Proving the ground-state spin of a ligand-bridged pair of spin-3/2 ions, with an extra electron as the hopping varies

The cluster has seven orbitals and nine electrons, with model parameters in eV:
- ions A and B: orbitals d₁, d₂ and d₃ at ε = −7.6; U = 4, J = 0.6
- ligand L: orbital p at ε = 0; no interaction
Each atom has Σ εᵢnᵢ + U Σ nᵢ↑nᵢ↓, plus Kanamori's (U − 5J/2)nᵢnⱼ − 2J Sᵢ·Sⱼ + J(c†ᵢ↑c†ᵢ↓cⱼ↓cⱼ↑ + h.c.) for each pair of its orbitals. The hopping −t Σσ (c†ᵢσ cⱼσ + h.c.) has t = 1.2 for A(d₁)–L(p) and B(d₁)–L(p).

Let H(λ) be this Hamiltonian with every hopping multiplied by λ. E(S) is the finite model's lowest energy with nine electrons and total spin S. Which spin is lowest at each point of 0.4 ≤ λ ≤ 1.2?

Lower bounds are rounded down, intervals where the spin is proved are rounded inwards, and those that contain a crossing outwards. Percentages come from the printed intervals.

Values on a grid prove nothing in between, but each E is a minimum of functions linear in λ, and so is concave. It therefore lies above the chord through any two lower bounds, between their points, and below the straight line ⟨H(λ)⟩ of any one trial state, whose slope is that state's hopping energy per unit λ. The lower bounds below come from verified Cholesky factorizations (the numbers of multiplets are 490 for S = 1/2 and 21 for S = 5/2; 0.6 s in all), and the lines from the lowest state at each point, rounded upwards.

λ | E(1/2) ≥ | line above E(1/2) | E(5/2) ≥ | line above E(5/2) | other spins ≥
0.4 | −30.5723 | −30.2242 − 0.8698λ | −30.6087 | −30.2273 − 0.9531λ | −30.5794
0.6 | −30.7911 | −30.0006 − 1.3173λ | −30.8272 | −30.1006 − 1.2107λ | −30.7762
0.75 | −31.0130 | −29.7849 − 1.6374λ | −31.0187 | −30.0178 − 1.3344λ | −30.9757
0.8 | −31.0974 | −29.7071 − 1.7377λ | −31.0862 | −29.993 − 1.3664λ | −31.0533
1.2 | −31.9301 | −29.0809 − 2.3742λ | −31.6688 | −29.8407 − 1.5233λ | −31.8409

The lines above E(1/2) from λ = 0.8 and 1.2 meet at λ ≈ 0.98382, at a height of −31.4167. The nearest rival chord, under the other spins, is at −31.4152 there and clears both ends too, so S = 1/2 on that whole interval. Between λ = 0.75 and 0.8, the chord under E(1/2) minus the line −30.0178 − 1.3344λ above E(5/2) goes from 0.0056 to −0.01208, which gives S = 5/2 from 0.75 up to 0.7658. Between λ = 0.8 and 0.75, the chord under E(5/2) minus the line −29.7071 − 1.7377λ above E(1/2) goes from 0.01106 to −0.008325, which gives S = 1/2 from 0.8 down to 0.772. The points were chosen one at a time, each near the middle of a long stretch that was still open. Using every interval's chords and the lines from its two ends, they decide this much:

point added | proved | share of the range left open
0.4 and 1.2 | S = 5/2 on (0.4, 0.446); S = 1/2 on (1.089, 1.2) | 80%
0.8 | S = 5/2 on (0.4, 0.5); S = 1/2 on (0.78, 1.2) | 35%
0.6 | S = 5/2 on (0.4, 0.731); S = 1/2 on (0.776, 1.2) | 5.6%
0.75 | S = 5/2 on (0.4, 0.7658); S = 1/2 on (0.7701, 1.2) | 0.54%

The sextet and the doublet cross somewhere in 0.7658 ≤ λ ≤ 0.7701. At λ = 0.75 their lines' slopes are −1.3344 and −1.6374, so raising λ favours the doublet.